20 strictly correlated dipoles in a Gaussian dot with an exponential core

In the continuous plane, 20 dipoles have a density ρ that is the sum of a part ∝ exp(−2r), holding 3, and a part ∝ exp(−r²/4), holding 17. Pairs at distance d repel with w = 1/d³. V is the least mean repulsion of any plan, a joint distribution of the 20 positions with density ρ.

Bounds on V are rounded outwards (lower ones down, upper ones up), and percentages come from the printed numbers unless stated otherwise.

A first bound uses only ∫r²ρ = 3·1.5 + 17·4 = 72.5. As Σ_{i<j} d² = 20Σ|r_i|² − |Σr_i|², the mean d² of the 190 pairs is at most (2/19)·72.5 ≈ 7.63, and since w is falling and convex in d², V is at least 190 times w at that d²: V ≥ 9.0.

Upper bounds. The mean number N(r) within r is 1, 2, … at r = 0.354, 0.528, 0.675, 0.808, 0.934, 1.06, 1.17, 1.29, 1.41, 1.53, 1.66, 1.79, 1.93, 2.08, 2.25, 2.43, 2.66, 2.95, 3.38. Cut ρ into 2000 thin annuli of equal weight, deal them into 100 equally likely configurations, optimize each one's angles and rotate it at random. Placing dipoles at N(r) = t, 1 + t, 2 + t, … for 0 < t < 1 gives V ≤ 61.57, the zigzag t, 2 − t, 2 + t, 4 − t, 4 + t, … gives 60.10, and annealing the deal gives 59.40 (12 s).

Lower bounds. Suppose w ≥ g = u(r) + u(r′) + Σ_{l≤L} K_l(r, r′) cos lθ at all radii and mutual angles θ, where each kernel K_l is positive semidefinite. Summed over all pairs and self-pairs, its term is a sum of squared multipole moments, which average at least those of ρ (zero for l > 0). So V ≥ 19∫ρu + ½∬ρρK₀ − ½Σ∫ρK_l(r, r). A semidefinite program finds g in 20 radial splines, and interval arithmetic checks it everywhere, lowering it slightly where needed. Gaps to the best plan are relative to its repulsion:
L | unknowns | V ≥ | gap | time | g at r = r′ = 1.5
0 | 210 | 19.48 | 67% | 5 s | 0.0370
1 | 420 | 36.44 | 39% | 9 s | 0.1035 + 0.1257 cos θ
2 | 630 | 47.05 | 21% | 12 s | 0.2004 + 0.3063 cos θ + 0.1429 cos 2θ
3 | 840 | 53.40 | 10% | 14 s | 0.3126 + 0.4996 cos θ + 0.3006 cos 2θ + 0.1235 cos 3θ
4 | 1050 | 56.67 | 4.6% | 16 s | 0.4229 + 0.6860 cos θ + 0.4531 cos 2θ + 0.2430 cos 3θ + 0.0901 cos 4θ
6 | 1470 | 58.74 | 1.1% | 26 s | 0.5968 + 0.9876 cos θ + 0.7039 cos 2θ + 0.4448 cos 3θ + 0.2434 cos 4θ + 0.1080 cos 5θ + 0.0332 cos 6θ
8 | 1890 | 58.92 | 0.81% | 40 s | 0.6321 + 1.0468 cos θ + 0.7561 cos 2θ + 0.4883 cos 3θ + 0.2797 cos 4θ + 0.1370 cos 5θ + 0.0535 cos 6θ + 0.0133 cos 7θ + 0.0010 cos 8θ
12 | 2730 | 58.95 | 0.76% | 70 s | 0.6330 + 1.0476 cos θ + 0.7552 cos 2θ + 0.4886 cos 3θ + 0.2802 cos 4θ + 0.1386 cos 5θ + 0.0548 cos 6θ + 0.0151 cos 7θ + 0.0019 cos 8θ + 0.0008 cos 9θ + 0.0020 cos 10θ + 0.0021 cos 11θ + 0.0010 cos 12θ

So 58.95 ≤ V ≤ 59.40. What follows is uncertified. In the best plan, multipole fluctuations account for 6% of the unrounded gap (l = 1), 6% (l = 2), 2% (l = 3), 4% (l = 5) and 3% (l = 6). The rest is any other l, w − g on the plan's pairs, and discretization.

The bound's derivative approximates the Kantorovich potential v = δV/δρ; a trap −v would balance the repulsion. The last three columns are averages over the best plan, for a dipole at r and for the count within r:
r | N(r) | ρ | v − v(4.2) | outward force | distance to nearest neighbour | count's variance
0.15 | 0.21 | 2.8 | 24.2 | 7.9 | 0.68 | 0.2
0.27 | 0.61 | 2.4 | 22.8 | 12 | 0.67 | 0.2
0.63 | 2.68 | 1.8 | 16.8 | 16 | 0.71 | 0.3
0.91 | 4.81 | 1.4 | 12.5 | 14 | 0.77 | 0.7
1.2 | 7.21 | 1.1 | 9.01 | 11 | 0.83 | 0.6
1.4 | 8.89 | 0.94 | 7.08 | 9.1 | 0.91 | 0.7
1.7 | 11.31 | 0.72 | 4.82 | 6.4 | 1.0 | 0.6
2 | 13.47 | 0.53 | 3.22 | 4.4 | 1.2 | 0.3
2.3 | 15.30 | 0.38 | 2.11 | 3.0 | 1.3 | 0.5
2.7 | 17.17 | 0.23 | 1.17 | 1.7 | 1.5 | 0.6
3.7 | 19.43 | 0.045 | 0.188 | 0.48 | 2.2 | 0.3
4.2 | 19.79 | 0.017 | 0 | 0.28 | 2.6 | 0.2

How closely the rounded series for g follow w at r = r′ = 1.5 (rounded and not yet lowered, they can slightly exceed it):
θ | w | L = 1 | L = 2 | L = 4 | L = 12
15° | 16.6549 | 0.2249 | 0.6200 | 1.6948 | 2.8102
30° | 2.1362 | 0.2124 | 0.5371 | 1.1985 | 1.5927
45° | 0.6609 | 0.1924 | 0.4170 | 0.6460 | 0.6607
60° | 0.2963 | 0.1664 | 0.2821 | 0.2513 | 0.2815
75° | 0.1642 | 0.1360 | 0.1559 | 0.0813 | 0.1638
90° | 0.1048 | 0.1035 | 0.0575 | 0.0599 | 0.1041
105° | 0.0742 | 0.0710 | −0.0026 | 0.0698 | 0.0739
120° | 0.0570 | 0.0407 | −0.0242 | 0.0513 | 0.0569
150° | 0.0411 | −0.0054 | 0.0066 | 0.0103 | 0.0408
180° | 0.0370 | −0.0222 | 0.0370 | 0.0371 | 0.0353

Each program's dual is a relaxed pair distribution. In any plan 20 + 2⟨Σ_{i<j} cos lθ⟩ is a mean square, but these distributions need to keep it nonnegative only for l ≤ L:
l | L = 1 | L = 2 | L = 4 | L = 12 | plan
1 | 0.3 | 0.7 | 0.3 | 0.5 | 0.4
2 | −351 | 1.2 | 0.5 | 0.5 | 0.6
3 | 74 | −329 | 4 | 1.3 | 2.5
4 | 374 | 94 | 2.1 | 6 | 4
5 | −66 | 48 | −246 | 1.9 | 2.2
6 | −305 | 322 | 128 | 22 | 22